Pairing of 13 active electrons in shells of a cubic grain: quasi-spin bounds

Above three frozen levels, the model keeps four levels at ε = 0, 1, 3, 6 (in model units), with room for 3, 1, 6, 3 time-reversed pairs. Of the 13 electrons, one in level 4 stays unpaired (seniority 1), and its fixed energy 6 is left out. With p_j pairs in level j, and S₊ = Σ S_j₊ creating a pair in any state,
H = 2 p₂ + 6 p₃ + 12 p₄ − G S₊S₋, G = 0.8.
Bound the lowest energy E in this sector.

Bounds are rounded outwards (lower ones down, upper ones up), and the terms that go into them to the safe side. Gaps come from the printed numbers, unless stated otherwise.

Blocking leaves Ω = 3, 1, 6, 2 places for 6 pairs. The levels are quasi-spins 3/2, 1/2, 3, 1, with S_j₊S_j₋ = p_j(Ω_j − p_j + 1). The Fermi sea p = (3, 1, 2, 0) gives E ≤ 14 − 0.8·(3·1 + 1·1 + 2·5) = 2.8. The total quasi-spin is ≤ 6, so its Casimir gives S₊S₋ ≤ 6·7 = 42 and E ≥ 14 − 0.8·42 = −19.6. The state φ that attains 42 fills each level to 1/2, and has energy (1/2)·62 − 33.6 ≤ −2.60.

Cauchy–Schwarz. Here the hole ordering S₊S₋ = S₋S₊ does better. With weights w = 0.24, 0.11, 0.45, 0.2 of sum 1, S₋S₊ ≤ Σ S_j₋S_j₊/w_j, so H ≥ Σ f_j(p_j) with convex f_j:
f₁ = −(0.8/0.24)(p + 1)(3 − p), increments −3.33, 3.33, 10.00
f₂ = 2 p − (0.8/0.11)(p + 1)(1 − p), increments 9.27
f₃ = 6 p − (0.8/0.45)(p + 1)(6 − p), increments −1.11, 2.44, 6.00, 9.56, 13.11, 16.67
f₄ = 12 p − (0.8/0.2)(p + 1)(2 − p), increments 12.00, 20.00
The 6 smallest increments end at 9.27 (next: 9.56) and give p = (2, 1, 3, 0), so E ≥ −10 + 2 − 3.334 − 8 ≥ −19.34.

Schur complement. The state φ draws 6 of 12 places without replacement, so its energy variance is (6·6/11)·[508/12 − (62/12)²] ≤ 51.182. Orthogonal to φ the quasi-spin is ≤ 5, so S₊S₋ ≤ 5·6 and H ≥ 14 − 0.8·30 = −10. The lower root of (−2.6 − E)(−10 − E) = 51.182 gives E ≥ −14.36.

Two-level pieces. Write H as a sum of three pieces, each with one step of the spectrum and a share of G, so that E is at least the sum of their minima. With q pairs above level k, a piece is tridiagonal in q, for two quasi-spins that Perron–Frobenius makes maximal.
k | piece | quasi-spins | q | lowest ≥
1 | 2 q − 0.152 S₊S₋ | 3/2, 9/2 | 3 to 6 | 1.411
2 | 4 q − 0.36 S₊S₋ | 2, 4 | 2 to 6 | −1.713
3 | 6 q − 0.288 S₊S₋ | 5, 1 | 0 to 2 | −9.486
Piece 1 has diagonal (2.352, 3.744, 5.744, 8.352) and off-diagonal −0.152·(√72, 10, √72). Shifted by −1.411, its pivots are 0.941, 0.565, 0.245, 0.16 > 0.
Piece 2 has diagonal (1.52, 3.36, 6.64, 11.36, 17.52) and off-diagonal −0.36·(√72, √120, √120, √72). Shifted by 1.713, its pivots are 3.23, 2.19, 1.24, 0.542, 2.0 > 0.
Piece 3 has diagonal (−8.64, −3.216, 3.36) and off-diagonal −0.288·(√60, √60). Shifted by 9.486, its pivots are 0.846, 0.387, 0.0013 > 0.
Summing all three, E ≥ −9.79.

Barta. No off-diagonal element of H is positive, so E is at least the least local energy Hψ/ψ of any ψ > 0. With the amplitude Π x_j^p_j on each placement of the 6 pairs, Hψ/ψ = Σ 2ε_j p_j − G[6 + (Σ p_j/x_j)(Σ (Ω_j − p_j) x_j)]. For x = 1, 0.903, 0.552, 0.349, the five lowest of the 24 fillings p and the highest are
(0, 0, 6, 0): 36 − 0.8·(6 + 10.8696·4.601) ≥ −8.81
(0, 0, 4, 2): 48 − 0.8·(6 + 12.978·5.007) ≥ −8.79
(3, 0, 3, 0): 18 − 0.8·(6 + 8.435·3.257) ≥ −8.78
(3, 1, 2, 0): 14 − 0.8·(6 + 7.731·2.906) ≥ −8.78
(0, 0, 5, 1): 42 − 0.8·(6 + 11.924·4.804) ≥ −8.63
(2, 1, 1, 2): 32 − 0.8·(6 + 10.65·3.76) ≥ −4.84
So E ≥ −8.81.

The projected BCS state (S₁₊ + 0.82 S₂₊ + 0.53 S₃₊ + 0.29 S₄₊)⁶|blocked⟩/6! has a squared norm of about 3.96, the t⁶ coefficient of (1 + t)³ (1 + 0.6724 t) (1 + 0.2809 t)⁶ (1 + 0.0841 t)². It has ⟨p⟩ ≈ 2.29, 0.678, 2.67, 0.357 and, from unrounded values, Σ 2ε_j⟨p_j⟩ ≤ 21.6779 and ⟨S₊S₋⟩ ≥ 36.5652, so E ≤ 21.6779 − 0.8·36.5652 ≤ −7.574. Barta's least and greatest local energies Hψ/ψ for a converged ψ > 0 (24 components, 10 ms) give −7.585 ≤ E ≤ −7.584, with ⟨p⟩ ≈ 2.30, 0.682, 2.66, 0.361. That upper bound is a gain of 10.384 on the sea, of which this projected state misses 0.096%.

The column G = 0.8 gives the gap from each lower bound above to −7.584, as a share of that gain. The other two use their own gains, and retuned, unrounded bounds.
method | G = 0.2 | G = 0.8 | G = 3.2 | time
Casimir | 810% | 116% | 21% | <1 ms
Cauchy–Schwarz | 355% | 113% | 68% | 40 ms
Schur | 894% | 65% | 1.1% | <1 ms
two-level pieces | 172% | 21% | 1.0% | 20 ms
Barta | 87% | 12% | 0.65% | 20 ms